Ranking 4 shapes of H₆⁵⁺

Shape I: Sites 1–6 are fixed at (0,0,1), (0,1,0), (1,0,0), (1,2,0), (2,1,0) and (2,2,1), in units of 1.6/√2.
Shape II: Sites 1–6 are fixed at (0,0,1), (1,1,1), (1,2,0), (2,1,0), (2,2,1) and (3,3,1), in units of 1.6/√2.
Shape III: Sites 1–6 are fixed at (0,0,0), (0,1,1), (0,2,0), (1,0,1), (1,2,1) and (2,1,1), in units of 1.6/√2.
Shape IV: Sites 1–6 are fixed at (0,0,0), (1,0,1), (1,1,0), (2,0,0), (2,1,1) and (3,2,1), in units of 1.6/√2.
Each site holds a proton. An electron in ℝ³ has H = −½Δ − Σ Zᵢ/rᵢ in atomic units, Zᵢ being the 6 charges and rᵢ its distances to them. How do I, II, III and IV rank by the ground energy E, and by E + U with the nuclear repulsion U?

Bounds are rounded outwards (lower ones down, upper ones up). Differences and the percentage come from the printed bounds.

First, each one's point group, its repulsion, and the upper bound from an atomic orbital exp(−Zᵢrᵢ) on the best site:
I (C₂v): U = 8/1.6 + 2/√5.12 + 4/√7.68 + 1/3.2 is in [7.639759, 7.639760]. Site 2 feels the potential 3/1.6 + 1/2.26 + 1/2.77 ≈ 2.68, and gives E ≤ −2.95.
II (C₂v): U = 8/1.6 + 4/√7.68 + 2/3.2 + 1/4.8 is in [7.276709, 7.276710]. Site 2 feels the potential 4/1.6 + 1/3.2 ≈ 2.81, and gives E ≤ −3.04.
III (Cs): U = 8/1.6 + 3/√5.12 + 4/√7.68 is in [7.769200, 7.769201]. Site 2 feels the potential 4/1.6 + 1/2.26 ≈ 2.94, and gives E ≤ −3.16.
IV (C₁): U = 9/1.6 + 1/√5.12 + 3/√7.68 + 1/3.2 + 1/√17.92 is in [7.698201, 7.698202]. Site 3 feels the potential 4/1.6 + 1/2.77 ≈ 2.86, and gives E ≤ −3.09.

By Lieb's monotonicity theorem, E can't fall if none of the 15 distances shrinks.
E(IV) ≤ E(II): going from one to the other stretches R₁₃ from 1.6 to 2.77, R₁₄ from 2.26 to 2.77, R₁₅ from 2.77 to 3.2 and R₁₆ from 4.23 to 4.8.

Write E = −k²/2. Relative to −½Δ + k²/2, each k/rᵢ has the eigenvalue 1/n on the nth shell of Sturmians (hydrogen orbitals with exponent k) about its site. Raising these to 1/(N+1) past shell N can only strengthen the attraction, and dropping them only weaken it, so finite matrices enclose E (Birman–Schwinger). The table has these enclosures, and how many of the 6 pairs they order.
N | I | II | III | IV | by E | by E+U | time
2 | [−4.09, −2.43] | [−4.14, −2.42] | [−4.11, −2.48] | [−4.19, −2.56] | 0 | 0 | 40 ms
4 | [−3.61, −3.43] | [−3.61, −3.31] | [−3.67, −3.53] | [−3.74, −3.49] | 0 | 2 | 60 ms
6 | [−3.575, −3.545] | [−3.570, −3.527] | [−3.644, −3.617] | [−3.698, −3.661] | 5 | 6 | 0.2 s
8 | [−3.569, −3.556] | [−3.563, −3.547] | [−3.639, −3.626] | [−3.692, −3.678] | 5 | 6 | 1.0 s

N = 8 leaves open I/II in E. The ground state is invariant under its point group, and the same shells give a floor ρ under the second invariant level. So an invariant Gaussian trial function with variance σ² has Temple's E ≥ ⟨H⟩ − σ²/(ρ − ⟨H⟩).
I: 195 functions (5.6 s) give E ≤ ⟨H⟩ ≤ −3.5638602 and σ² ≤ 7.15×10⁻⁵; with ρ = −2.43, E(I) ≥ −3.5638602 − 7.15×10⁻⁵/1.1338602 ≥ −3.563924.
II: 246 functions (7.3 s) give E ≤ ⟨H⟩ ≤ −3.5568525 and σ² ≤ 3.63×10⁻⁵; with ρ = −2.51, E(II) ≥ −3.5568525 − 3.63×10⁻⁵/1.0468525 ≥ −3.556888.

With the best bounds above, the differences in E are III − IV in [0.039, 0.066], I − III in [0.062, 0.076] and II − I in [0.006972, 0.007072]. So IV < III < I < II. The widest enclosure is 12% of the least difference between IV and II, 0.121112. Despite a smaller U, IV binds the electron better than III. The single orbitals wrongly put II below I and III below IV. The differences in E + U are IV − II in [0.286, 0.301], I − IV in [0.055, 0.070] and III − I in [0.054, 0.068]. So II < IV < I < III. IV beats I although its nuclei repel more.